First hole band in a continuum model of twisted bilayer MoTe₂ at 2.5°

Take a moiré period of 8.1 nm and a mass of 0.6 mₑ, rounded so that a wave p = (h, j), in reciprocal vectors 60° apart, costs 51|p|² = 51(h² + hj + j²) meV. Summing over g = (1, 0), (−1, 1), (0, −1), and with illustrative couplings, one valley's holes see −42 Σ cos(g·r + 128°) in layer 1 and −42 Σ cos(g·r − 128°) in layer 2. Tunnelling out of layer 2 multiplies by −6 Σ exp(iq·r), over q = (−1/3, −1/3), (2/3, −1/3), (−1/3, 2/3). Bloch vector k has p = k + G + K in layer 1 and k + G − K in layer 2, with K = (1/3, 1/3). G is any reciprocal vector. With bands E₁(k) ≤ E₂(k) ≤ …, bound the first one's width W and the gap Δ = min E₂ − max E₁, and test whether the band is topological.

Bounds not marked as approximate are rounded outwards (lower ones down, upper ones up), scaled squared distances up and margins down. Percentages and bounds on W and Δ come from the printed numbers.

The potential is at least −124.8 and the tunnelling at most 18 in norm, so H ≥ 51|p|² − 142.8. Using that on the waves beyond a cutoff, in the Schur complement, gives a lower matrix to set against Ritz's. At Γ and ±K, combine each wave with its turns by 120°, which takes (1, 0) to (−1, 1), and by 240°, weighted by 1, ωᵐ and ω²ᵐ, with ω = exp(2πi/3). H conserves this rotation index m, and the waves with |p|² ≤ 1/3 give these small matrices:

k | m | layer: diagonal entry | size of coupling | lowest level ≤ | with more waves
Γ | 0 | 1: 17 − 42 cos 128° ≈ 42.858; 2: 17 − 42 cos 128° ≈ 42.858 | 12 | 30.858 | [7.398, 7.399]
Γ | 1 | 1: 17 − 42 cos 248° ≈ 32.7335; 2: 17 − 42 cos 248° ≈ 32.7335 | 6 | 26.734 | [2.721, 2.722]
Γ | 2 | 1: 17 − 42 cos 8° ≈ −24.591; 2: 17 − 42 cos 8° ≈ −24.591 | 6 | −30.591 | [−53.217, −53.216]
K | 0 | 1: 17 − 42 cos 128° ≈ 42.858; 2: 0 | 6√3 | −2.387 | [−52.672, −52.671]
K | 1 | 1: 17 − 42 cos 8° ≈ −24.591 | – | −24.591 | [−52.096, −52.095]
K | 2 | 1: 17 − 42 cos 248° ≈ 32.7335 | – | 32.734 | [6.459, 6.460]

Inversion with the layers swapped gives −K the levels of K, with the same m. In the whole zone |k| ≤ 1/√3, and one lower matrix serves for all levels below −49 if the omitted waves lie higher:

waves | omitted waves at least | upper − lower for E₁ and E₂ at the corners
24 | 51(√(13/3) − 1/√3)² − 142.8 ≈ −27 | up to about 36
42 | 51(√(19/3) − 1/√3)² − 142.8 ≈ 49 | up to about 1.8
72 | 51(√(31/3) − 1/√3)² − 142.8 ≈ 212 | up to about 0.039
108 | 51(√(49/3) − 1/√3)² − 142.8 ≈ 469 | up to about 0.00030

The symmetry k → −k, the rotations and a mirror with complex conjugation leave 1/12 of the zone, a triangle with corners Γ = (0, 0), M = (1/2, 0) and K = (1/3, 1/3). Cut it into cells, and let μ ≤ E₁ be the lower matrix's least eigenvalue. For any point c, μ − 51|k − c|² is concave in k, so its least value at the corners bounds the whole cell. With rounded entries, four triangles give E₁ ≥ −54.197:

corners | μ there | c | 51 × squared distance to c | least difference
Γ, (1/4, 0), (1/6, 1/6) | −53.217, −53.068, −53.019 | (0.08, 0.08) | 0.980, 1.107, 1.150 | −54.197
(1/6, 1/6), (1/3, 1/12), K | −53.019, −52.874, −52.672 | (0.24, 0.24) | 0.823, 0.951, 1.333 | −54.005
(1/4, 0), M, (1/6, 1/6) | −53.068, −52.755, −53.019 | (0.32, 0.08) | 0.862, 1.245, 0.905 | −54.000
(1/3, 1/12), M, K | −52.874, −52.755, −52.672 | (0.41, 0.16) | 0.900, 0.985, 1.155 | −53.827

From above, freeze each cell's lowest state at its centre. Its energy is convex in k, so the corners prove E₁ ≤ −51.193:

corners | frozen state's energy there
Γ, (1/4, 0), (1/6, 1/6) | −51.755, −52.618, −52.232
(1/6, 1/6), M, K | −51.582, −51.332, −51.193
(1/4, 0), (1/3, 1/12), (1/6, 1/6) | −52.728, −52.529, −52.681
(1/4, 0), M, (1/3, 1/12) | −52.255, −51.860, −52.760

E₂ is bounded from below like E₁, after adding to the lower matrix a large multiple of the projector on the centre's lowest state, which has rank one. Conversely, E₁ ≤ −53.2166 at Γ, E₁ ≥ −52.6717 at K and E₂ ≤ −52.0952 at K, so Δ ≤ 0.5765 and W ≥ 0.5449. The slack is the distance to that, as a share of it. Now bisect the worst cell repeatedly, each half keeping its parent's bound if that is better. Here the corner values and distances aren't rounded.

triangles, at most | min E₁ ≥ | max E₁ ≤ | min E₂ ≥ | W ≤ | slack | time
4 | −54.183 | −51.193 | −53.199 | 2.990 | 449% | 0.3 s
16 | −53.365 | −52.360 | −52.268 | 1.005 | 84% | 1.2 s
64 | −53.218 | −52.652 | −52.096 | 0.566 | 3.9% | 4.9 s
256 | −53.2178 | −52.6714 | −52.0956 | 0.5464 | 0.28% | 7.2 s

So 0.5449 ≤ W ≤ 0.5464 and 0.5758 ≤ Δ ≤ 0.5765 meV. The band is isolated, with Δ/W ≥ 1.0, and has m = 2, 0 and 0 at Γ, K and −K. Up to sign, their sum is the Chern number modulo 3, so it isn't zero.

As the bias (half of which is added to layer 1, and half taken from the last layer) varies from its 0 meV, these are the lowest state's m and the least margin by which it lies below the next:

bias | Γ | K | −K
0 | 2, by 2.2 | 0, by 0.57 | 0, by 0.57
5 | 2, by 5.4 | 0, by 5.5 | 1, by 4.3
15 | 2, by 15 | 0, by 15 | 1, by 14
40 | 2, by 39 | 0, by 40 | 1, by 39
80 | 2, by 60 | 0, by 66 | 1, by 60

So bands 1 and 2 touch at −K between 0 and 5.